How small can Es⁺ be?

The einsteinium ion Es⁺ has 98 electrons and a fixed nucleus, with H = Σᵢ(−½∇ᵢ² − 99/rᵢ) + W (continuum, nonrelativistic, atomic units), where W sums 1/rᵢⱼ over 4753 pairs. What do bounds on energies prove about ⟨Σrᵢ⟩, ⟨Σrᵢ²⟩ and ⟨Σ1/rᵢ²⟩ in an exact ground state, of energy E?

Bounds are rounded outwards (lower ones down, upper ones up), as are the two percentages that pin ⟨Σ1/rᵢ²⟩. The gap and percentages come from the printed numbers.

The Hartree–Fock determinant [Rn] 5f¹² ³H gives E ≤ −30544. So for an observable A and any number t, a lower bound L on H + tA gives, in the ground state, t⟨A⟩ ≥ L − E ≥ L + 30544. Smearing the 98 electrons to Gaussians of width s lowers their repulsion, and their difference from a screening charge (charges q shaped like exp(−r²/a²)) has a positive Coulomb energy. Dropping that square gives Onsager's inequality W ≥ Σᵢu(rᵢ) − D, with u(r) = maxₛ[Σq erf(r/√(a² + s²))/r − 1/(√(2π)s)] and D = ΣΣqq′/√(π(a² + a′²)). That leaves independent electrons, whose lowest levels we add up. At t = 0, (q, a) = (3.7, 0.021), (15.5, 0.079), (38.2, 0.24), (38.7, 0.79) gives D ≤ 11830.51 (the unrounded sum of self-energies near 260, 1213, 2426, 756 and cross terms near 792, 662, 204, 2644, 853, 2020). At a few radii, with one term for each Gaussian and the smeared electron's self-energy last, adding the terms as rounded:

r | best s | u(r) | screened charge 99 − ru
0.01 | 0.011 | 166 + 218 + 179 + 55 − 36 = 582 | 93.2
0.03 | 0.016 | 110 + 207 + 178 + 55 − 25 = 525 | 83.3
0.1 | 0.034 | 37.0 + 139.5 + 168.2 + 54.9 − 11.7 = 387.9 | 60.2
0.3 | 0.081 | 12.3 + 51.7 + 115.4 + 52.5 − 4.9 = 227.0 | 30.9
1 | 0.28 | 3.70 + 15.50 + 38.20 + 35.16 − 1.42 = 91.14 | 7.9
3 | 1.2 | 1.23 + 5.16 + 12.73 + 12.86 − 0.33 = 31.65 | 4.1

Lower bounds on the filled levels of −½∇² − 99/r + u are 1s² −4332.96, 2s² −768.52, 2p⁶ −747.59, 3s² −200.31, 3p⁶ −189.36, 3d¹⁰ −168.33, 4s² −53.28, 4p⁶ −47.99, 4d¹⁰ −37.95, 4f¹⁴ −23.87, 5s² −12.18, 5p⁶ −9.99, 5d¹⁰ −6.03, 6s² −2.23, 6p⁶ −1.68, 5f¹² −1.33, so E ≥ −19191.86 − 11830.51 ≥ −31023. That gap, 479 or 1.6% of the upper bound's size, gets divided by t, so t can't be small, while a large t distorts the atom.

The virial theorem puts the kinetic energy at T ≤ 31023. Hardy's inequality gives ⟨Σ1/rᵢ²⟩ ≤ 8T ≤ 248184. Filling oscillator shells, 2 × 1.5 + 6 × 2.5 + 12 × 3.5 + 20 × 4.5 + 30 × 5.5 + 28 × 6.5 = 497, gives ⟨Σrᵢ²⟩ ≥ 497²/2T ≥ 3.9. Filling hydrogenic ones gives ⟨Σ1/rᵢ⟩ ≤ 2√((2/2 + 8/8 + 18/18 + 32/32 + 38/50)T) ≤ 769, so ⟨Σrᵢ⟩ ≥ 98²/769 ≥ 12.4. Adding tA to the one-electron potential, and refitting the screening, gives, around the best t:

A | t | L | ⟨A⟩
Σ1/rᵢ² | −0.02 | −32173 | ≤ 81450
Σ1/rᵢ² | −0.05 | −34415 | ≤ 77420
Σ1/rᵢ² | −0.1 | −41742 | ≤ 111980
Σ1/rᵢ² | 0.03 | −29617 | ≥ 30900
Σ1/rᵢ² | 0.07 | −28133 | ≥ 34442
Σ1/rᵢ² | 0.15 | −25939 | ≥ 30700
Σrᵢ | 50 | −29044 | ≥ 30.0
Σrᵢ | 100 | −27385 | ≥ 31.5
Σrᵢ | 200 | −24406 | ≥ 30.6
Σrᵢ² | 50 | −29878 | ≥ 13.3
Σrᵢ² | 100 | −29097 | ≥ 14.4
Σrᵢ² | 200 | −27816 | ≥ 13.6

With the term 100r², (q, a) = (2.3, 0.017), (9.1, 0.054), (25.2, 0.15), (61.1, 0.4) gives D ≤ 14639.09 and, per electron, the lower bounds 1s² −4288.15, 2s² −724.08, 2p⁶ −702.94, 3s² −157.45, 3p⁶ −146.45, 3d¹⁰ −125.21, 4s² −10.64, 4p⁶ −5.36, 4d¹⁰ 4.68, 4f¹⁴ 18.64, 5s² 42.05, 5p⁶ 44.69, 5d¹⁰ 49.48, 5f¹⁴ 55.31, 5g⁶ 59.08, so H + tA ≥ −14457.62 − 14639.09 ≥ −29097. Hence ⟨Σrᵢ²⟩ ≥ (−29097 + 30544)/100 ≥ 14.4. Compared with t = 0, this filling has 2 more in 5f and 6 more in 5g, with 2 fewer in 6s and 6 fewer in 6p.

With the term 100r, (q, a) = (2.5, 0.017), (9.2, 0.056), (26.7, 0.15), (59.6, 0.41) gives D ≤ 14793.36 and, per electron, the lower bounds 1s² −4278.43, 2s² −712.95, 2p⁶ −692.43, 3s² −141.92, 3p⁶ −131.28, 3d¹⁰ −110.91, 4s² 10.41, 4p⁶ 15.56, 4d¹⁰ 25.26, 4f¹⁴ 38.54, 5s² 64.31, 5p⁶ 66.86, 5d¹⁰ 71.50, 5f¹⁴ 77.31, 5g⁶ 82.18, so H + tA ≥ −12591.42 − 14793.36 ≥ −27385. Hence ⟨Σrᵢ⟩ ≥ (−27385 + 30544)/100 ≥ 31.5.

The term −0.05/r² lowers the effective l of s states to √(¼ − 0.1) − ½ = −0.11. Then (q, a) = (3.5, 0.018), (14.7, 0.073), (38.5, 0.23), (39.5, 0.78) gives D ≤ 12045.55 and, per electron, the lower bounds 1s² −5627.34, 2s² −898.76, 2p⁶ −777.82, 3s² −229.40, 3p⁶ −195.44, 3d¹⁰ −170.40, 4s² −61.15, 4p⁶ −49.45, 4d¹⁰ −38.26, 4f¹⁴ −23.71, 5s² −14.33, 5p⁶ −10.30, 5d¹⁰ −6.03, 6s² −2.51, 6p⁶ −1.67, 5f¹² −1.23, so H + tA ≥ −22368.66 − 12045.55 ≥ −34415. Hence ⟨Σ1/rᵢ²⟩ ≤ (−34415 + 30544)/(−0.05) ≤ 77420.

For comparison, per electron in the determinant's (not canonical) orbitals:

subshell | ⟨1/r²⟩ | ⟨r⟩ | ⟨r²⟩
1s | 19418 | 0.0153 | 0.000311
2s | 2216 | 0.0637 | 0.00475
2p | 741 | 0.0537 | 0.00348
3s | 527 | 0.158 | 0.0282
3p | 177 | 0.149 | 0.0257
3d | 104 | 0.129 | 0.0193
4s | 148 | 0.331 | 0.123
4p | 49.5 | 0.330 | 0.123
4d | 28.1 | 0.323 | 0.120
4f | 17.7 | 0.305 | 0.108
5s | 39.8 | 0.673 | 0.505
5p | 13.0 | 0.698 | 0.545
5d | 6.55 | 0.768 | 0.669
5f | 2.62 | 1.07 | 1.40
6s | 6.24 | 1.61 | 2.89
6p | 1.77 | 1.83 | 3.79
sum over all 98 | 52269 | 53.4 | 60.4

So ⟨Σ1/rᵢ²⟩, of which 1s supplies 74%, is pinned between 65% and 149% of the determinant's value. The bound on ⟨Σrᵢ⟩ reaches 59% (from T alone, 23%), and that on ⟨Σrᵢ²⟩, of which 6p supplies 38%, reaches 24% (from T alone, 6.5%). Neither gets an upper bound, since for t < 0 the energy is unbounded below.